Two-electron density-matrix bounds for doublet NiBr at 3.1 Å, (7e, 5o)

The bond is stretched from 2.17 to 3.1 Å. H is the Coulomb Hamiltonian of 7 electrons in the 5 natural orbitals of a ²B₁ CASSCF/def2-SVP solution, with 28 inner orbitals (15 a₁, 1 a₂, 6 b₁, 6 b₂) kept full. This finite model is defined by its integrals in double precision, and its lower bounds say nothing about the continuum.

Orbitals (C2v labels; main atomic weights):
1 (b₂): Ni 3dπ
2 (a₂): Ni 3dδ
3 (a₁): on Ni; Ni 3d 57%, Ni 4s 34%
4 (b₁): Ni 3dπ
5 (a₁): on Ni; Ni 4s 43%, Ni 3d 42%

The determinant Φ with occupations |22210⟩ and unpaired spins up lies at −4078.5876 hartree. E is H's lowest doublet eigenvalue, in millihartree (mEh) from there, and −E will be called the correlation energy. How closely does each positivity condition bound E, and what does it forbid?

Energy bounds are rounded outwards (lower ones down, upper ones up). The gaps and percentages that follow come from the printed numbers, and are rounded up where marked ≤.

⟨H⟩ is linear in the one- and two-electron density matrices (the moments), so its minimum under conditions that every state obeys is a lower bound, here certified in interval arithmetic. The minimizing moments are called the optimum. With annihilators a, occupations n = a†a and their total N, ⟨B†B⟩ ≥ 0 for any linear combination B of monomials aa (D), a†a† (Q) or a†a (G). With S_z = S = 1/2, the sum rules are ⟨X(N↑ − 4)⟩ = ⟨X(N↓ − 3)⟩ = ⟨XS₊⟩ = 0 for X = 1 or a†a. They fix 6 ↑↑, 12 ↑↓ and 3 ↓↓ electron pairs, and 0, 2 and 1 hole pairs. The 141 distinct moments fill blocks of these sizes.
operators | A₁ | A₂ | B₁ | B₂
D, Q, ΔS_z = 0 | 7 | 6 | 6 | 6
D, Q, ΔS_z = ±1 | 1 | 3 | 3 | 3
G, ΔS_z = 0 | 14 | 12 | 12 | 12
G, ΔS_z = ±1 | 7 | 6 | 6 | 6

H couples Φ by V = 151 mEh to a function with occupations |22012⟩ that lies Δ = 63 above it, so those two alone reach about Δ/2 − √(V² + Δ²/4) = −123. Full CI (10 ²B₁ functions) gives a state Ψ with the leading weights |22210⟩ 0.4051, |22012⟩ 0.3250, |22111⟩ 0.2516, |11221⟩ 0.0107, |11122⟩ 0.0073 and occupations 1.982, 1.982, 1.091, 1.018, 0.927. With such a weight, Φ may lie well above the Hartree–Fock determinant, which would make relative gaps look smaller. Ψ proves E ≤ −146.2200 and is numerically exact, so a lower bound's gap to that is its own slack. Among cheaper upper bounds, CISD (8 functions) gives −145.71, with excitations counted by orbital occupations.

In the ladder, Pauli caps each spin orbital at one electron. An eigenvalue is the least value of a condition's mean square over B with coefficients of norm 1, and the last column has those below −10⁻⁵ of the next two conditions, at each optimum.
conditions | E ≥ | gap | gap over −E | seconds | eigenvalues
D | −684 | 537.78 | 368% | 0.03 | Q −2.5, G −8.9
D+Pauli | −631 | 484.78 | 332% | 0.03 | Q −1.0, G −4.1
DQ | −146.3390 | 0.1190 | 0.081% | 0.05 | G −0.0027
DG | −173.1 | 26.88 | 18% | 0.07 | Q −0.30
DQG | −146.2202 | 0.0002 | ≤ 0.00014% | 0.1 | –

D alone lets orbital 3 [on Ni] hold 3.50 electrons, and Pauli closes 9.9% of the D gap.

The D+Pauli optimum violates Q, for example on orbitals 3 [on Ni], 4 [Ni 3dπ] and 5 [on Ni]. Take B₁ = a†₃↓a†₄↑ and B₂ = a†₄↑a†₅↓.
rounded mean of | Ψ | D+Pauli
B₁†B₁ = (1−n₃↓)(1−n₄↑) = 1 − n₃↓ − n₄↑ + n₃↓n₄↑ | 0.162 | 0.653
B₂†B₂ = (1−n₄↑)(1−n₅↓) = 1 − n₄↑ − n₅↓ + n₄↑n₅↓ | 0.162 | −0.018
B₁†B₂ = (1 − n₄↑)a†₅↓a₃↓ | 0.000 | 1.198
The last column's −0.018 for B₂ is already impossible, and the cross term makes it worse. For B = B₁ − B₂, ⟨B†B⟩ = 0.653 − 0.018 − 2×1.198 = −1.761, against 0.324 in Ψ. In all, Q closes 99.98% of the D+Pauli gap. Imposing this 2×2 block alone gives E ≥ −623, or 1.7% of the gain from Q. All of Q on these 3 orbitals gives E ≥ −564, or 14% of that gain.

The DQ optimum violates G, for example on orbitals 1 [Ni 3dπ] and 2 [Ni 3dδ]. Take B₁ = a†₂↑a₁↑ and B₂ = a†₂↓a₁↓.
rounded mean of | Ψ | DQ
B₁†B₁ = n₁↑(1−n₂↑) = n₁↑ − n₁↑n₂↑ | 0.0031 | 0.0030
B₂†B₂ = n₁↓(1−n₂↓) = n₁↓ − n₁↓n₂↓ | 0.0030 | 0.0000
B₁†B₂ = a†₁↑a₂↑a†₂↓a₁↓ = −a†₁↑a†₂↓a₂↑a₁↓ | −0.0030 | −0.0034
In the last column B₂ has a mean square of about zero, which by Cauchy–Schwarz leaves no room for such a cross term. For B = B₁ + B₂, ⟨B†B⟩ = 0.0030 + 0.0000 − 2×0.0034 = −0.0038, against 0.0001 in Ψ. In all, G closes 99.8% of the DQ gap. Imposing this 2×2 block alone gives E ≥ −146.3155, or 20% of the gain from G. All of G on these 2 orbitals gives E ≥ −146.3114, or 23% of that gain.

The DG optimum violates Q, for example on orbital 2 [Ni 3dδ]. For B = a†₂↑a†₂↓, B†B = (1−n₂↑)(1−n₂↓) = 1 − n₂↑ − n₂↓ + n₂↑n₂↓ has the rounded mean 0.000 in Ψ, but −0.115 in that optimum. In all, Q closes 99.999% of the DG gap. Imposing this inequality alone gives E ≥ −172.1, or 3.7% of the gain from Q.

The optima's moments, here and above, are uncertified. In this selection, n with no arrow counts both spins, and S is an orbital's spin.
rounded mean of | Ψ | DQG | DQ
n₁ | 1.982 | 1.982 | 1.978
n₂ | 1.982 | 1.982 | 1.979
n₃ | 1.091 | 1.091 | 1.094
n₄ | 1.018 | 1.018 | 1.020
n₅ | 0.927 | 0.927 | 0.929
a†₅↑a†₅↓a₃↓a₃↑ | −0.363 | −0.363 | −0.362
S₄·S₅ | −0.162 | −0.162 | −0.162
S₃·S₄ | −0.081 | −0.081 | −0.080

So −146.2202 ≤ E ≤ −146.2200.